The spinless Salpeter equation for two quarks of mass 0.5 GeV in a Coulomb-plus-logarithmic potential

In the continuum in three dimensions (ħ = c = 1, r in GeV⁻¹), H = 2√(p² + 0.25) + V(r), with V = −0.1/r + 0.6 ln r. Bound the lowest level E for ℓ = 0, 1 and 3. Gaps are relative to the kinetic energy, without the rest mass.

Bounds are rounded outwards (lower ones down, upper ones up). Gaps and other percentages come from the printed numbers.

Two local substitutes for the root give lower bounds. One is Herbst's inequality, which in the sector ℓ is |p| ≥ C/r with C = 2Γ(ℓ/2 + 1)²/Γ(ℓ/2 + ½)². It's applied after √(p² + 0.25) ≥ s|p| + 0.5√(1 − s²) for any s in [0, 1]. The other uses that the square root is operator monotone: for any φ(r), 0.25 + p² ≥ M = 0.25 + φ′ + (2ℓ + 2)φ/r − φ², so H ≥ V + 2√M if M ≥ 0. From above, the root lies below each tangent (0.25 + p² + μ²)/(2μ), which gives a Schrödinger operator, and Ritz's method can take it exactly in momentum space. All bounds are proved in interval arithmetic. Brackets show the gap to the best bound on the other side.

For ℓ = 0, where the kinetic energy is about 0.405 (uncertified):
- With C = 2/π and s = 0.7, V + 1.4C/r ≥ 0.766, with its minimum at r ≈ 1.3, and the mass adds about 0.7141, so E ≥ 1.480 (93%).
- φ = 0.5/r gives M = 0.25/r² + 0.25 and E ≥ 1.314 (134%), tightest at r ≈ 1.0.
- φ = 0.05/r + 0.48r/√(1 + r²) gives M = 0.0475/r² + 0.25 + 1.392/√(1 + r²) − 0.2304r²/(1 + r²) − 0.48r²/(1 + r²)^(3/2) and E ≥ 1.808 (12%), tightest at r ≈ 0.28 and 2.6.
- φ = 0.085/r + 0.36r/√(1 + r²) + 0.05r e^(−0.1r) gives M = 0.077775/r² + 0.25 + 0.1415e^(−0.1r) − 0.005r e^(−0.1r) − 0.0025r²e^(−0.2r) + 1.0188/√(1 + r²) − 0.036r²e^(−0.1r)/√(1 + r²) − 0.1296r²/(1 + r²) − 0.36r²/(1 + r²)^(3/2) and E ≥ 1.835 (5.6%), tightest at r ≈ 2.3.
- The best φ solves a Klein–Gordon problem: a validated node count shows 0.25 + p² ≥ max(1.846 − V, 0)²/4, so E ≥ 1.846 (2.9%).
- The nonrelativistic tangent μ = 0.5 adds 1 to the level of p²/0.5 + V, at most 0.9494, so E ≤ 1.950 (26%).
- The tangent μ = 0.69 adds about 1.0523 to the level of p²/0.69 + V, at most 0.8459, so E ≤ 1.899 (13%).
- The radial function e^(−0.54r) has ⟨V⟩ ≈ 0.4535 and ⟨p²⟩ = 0.2916, so Jensen's inequality would put its kinetic term below 1.4719. Its momentum density, ∝ p²/(p² + 0.2916)⁴, gives about 1.4055, so E ≤ 1.859 (3.2%).
- Polynomials of 4, 6 and 8 terms times e^(−r) give E ≤ 1.85820, 1.85786 and 1.85786 (1.5 s).
So 1.846 ≤ E ≤ 1.85786, a gap of 2.9%. The last Ritz step gained under 0.1% of that.

For ℓ = 1, where the kinetic energy is about 0.375 (uncertified):
- With C = π/2 and s = 0.69, V + 1.38C/r ≥ 1.3423, with its minimum at r ≈ 3.4, and the mass adds about 0.7238, so E ≥ 2.066 (51%).
- φ = 1.5/r gives M = 2.25/r² + 0.25 and E ≥ 2.037 (59%), tightest at r ≈ 3.2.
- φ = 0.46/r + 0.124r e^(−0.1r) gives M = 1.1684/r² + 0.25 + 0.50592e^(−0.1r) − 0.0124r e^(−0.1r) − 0.015376r²e^(−0.2r) and E ≥ 2.238 (5.0%), tightest at r ≈ 2.8 and 8.0.
- φ = 0.05/r + 0.034r e^(−0.1r) + 0.4113r/(1 + r) gives M = 0.1475/r² + 0.25 + 0.1666e^(−0.1r) − 0.0034r e^(−0.1r) − 0.001156r²e^(−0.2r) + 2.01537/(1 + r) − 0.0279684r²e^(−0.1r)/(1 + r) − 0.4113r/(1 + r)² − 0.16916769r²/(1 + r)² and E ≥ 2.2518 (1.3%), tightest at r ≈ 1.9 and 5.6.
- The best φ gives E ≥ 2.2535 (0.85%).
- The nonrelativistic tangent μ = 0.5 adds 1 to the level of p²/0.5 + V, at most 1.32662, so E ≤ 2.3267 (20%).
- The tangent μ = 0.68 adds about 1.04765 to the level of p²/0.68 + V, at most 1.23114, so E ≤ 2.2788 (6.7%).
- The radial function r e^(−0.5r) has ⟨V⟩ ≈ 0.87867 and ⟨p²⟩ = 0.25, so Jensen's inequality would put its kinetic term below 1.41422. Its momentum density, ∝ p⁴/(p² + 0.25)⁶, gives about 1.37968, so E ≤ 2.2584 (1.3%).
- Polynomials of 4, 6 and 8 terms times r e^(−0.8r) give E ≤ 2.256744, 2.256696 and 2.256695 (1.5 s).
So 2.2535 ≤ E ≤ 2.256695, a gap of 0.85%. The last Ritz step gained under 0.1% of that.

For ℓ = 3, where the kinetic energy is about 0.360 (uncertified):
- With C = 9π/8 and s = 0.68, V + 1.36C/r ≥ 1.8358, with its minimum at r ≈ 7.8, and the mass adds about 0.7332, so E ≥ 2.569 (26%).
- φ = 3.5/r gives M = 12.25/r² + 0.25 and E ≥ 2.563 (28%), tightest at r ≈ 7.7.
- φ = 0.9/r + 0.0616r e^(−0.05r) gives M = 5.49/r² + 0.25 + 0.44352e^(−0.05r) − 0.00308r e^(−0.05r) − 0.00379456r²e^(−0.1r) and E ≥ 2.6593 (1.3%), tightest at r ≈ 7.1 and 14.
- φ = 0.1/r + 0.0184r e^(−0.05r) + 0.4041r/(2 + r) gives M = 0.69/r² + 0.25 + 0.16192e^(−0.05r) − 0.00092r e^(−0.05r) − 0.00033856r²e^(−0.1r) + 3.55608/(2 + r) − 0.01487088r²e^(−0.05r)/(2 + r) − 0.4041r/(2 + r)² − 0.16329681r²/(2 + r)² and E ≥ 2.6627 (0.38%), tightest at r ≈ 5.2 and 11.
- The best φ gives E ≥ 2.66320 (0.24%).
- The nonrelativistic tangent μ = 0.5 adds 1 to the level of p²/0.5 + V, at most 1.722025, so E ≤ 2.72203 (16%).
- The tangent μ = 0.68 adds about 1.047647 to the level of p²/0.68 + V, at most 1.628168, so E ≤ 2.67582 (3.5%).
- The radial function r³ e^(−0.47r) has ⟨V⟩ ≈ 1.309760 and ⟨p²⟩ = 0.2209, so Jensen's inequality would put its kinetic term below 1.372444. Its momentum density, ∝ p⁸/(p² + 0.2209)¹⁰, gives about 1.355718, so E ≤ 2.66548 (0.63%).
- Polynomials of 4, 6 and 8 terms times r³ e^(−0.5r) give E ≤ 2.6640655, 2.6640639 and 2.6640638 (1.2 s).
So 2.66320 ≤ E ≤ 2.6640638, a gap of 0.24%. The last Ritz step gained under 0.1% of that.

The step from ℓ = 0 to ℓ = 1 is therefore between 0.395 and 0.411 GeV.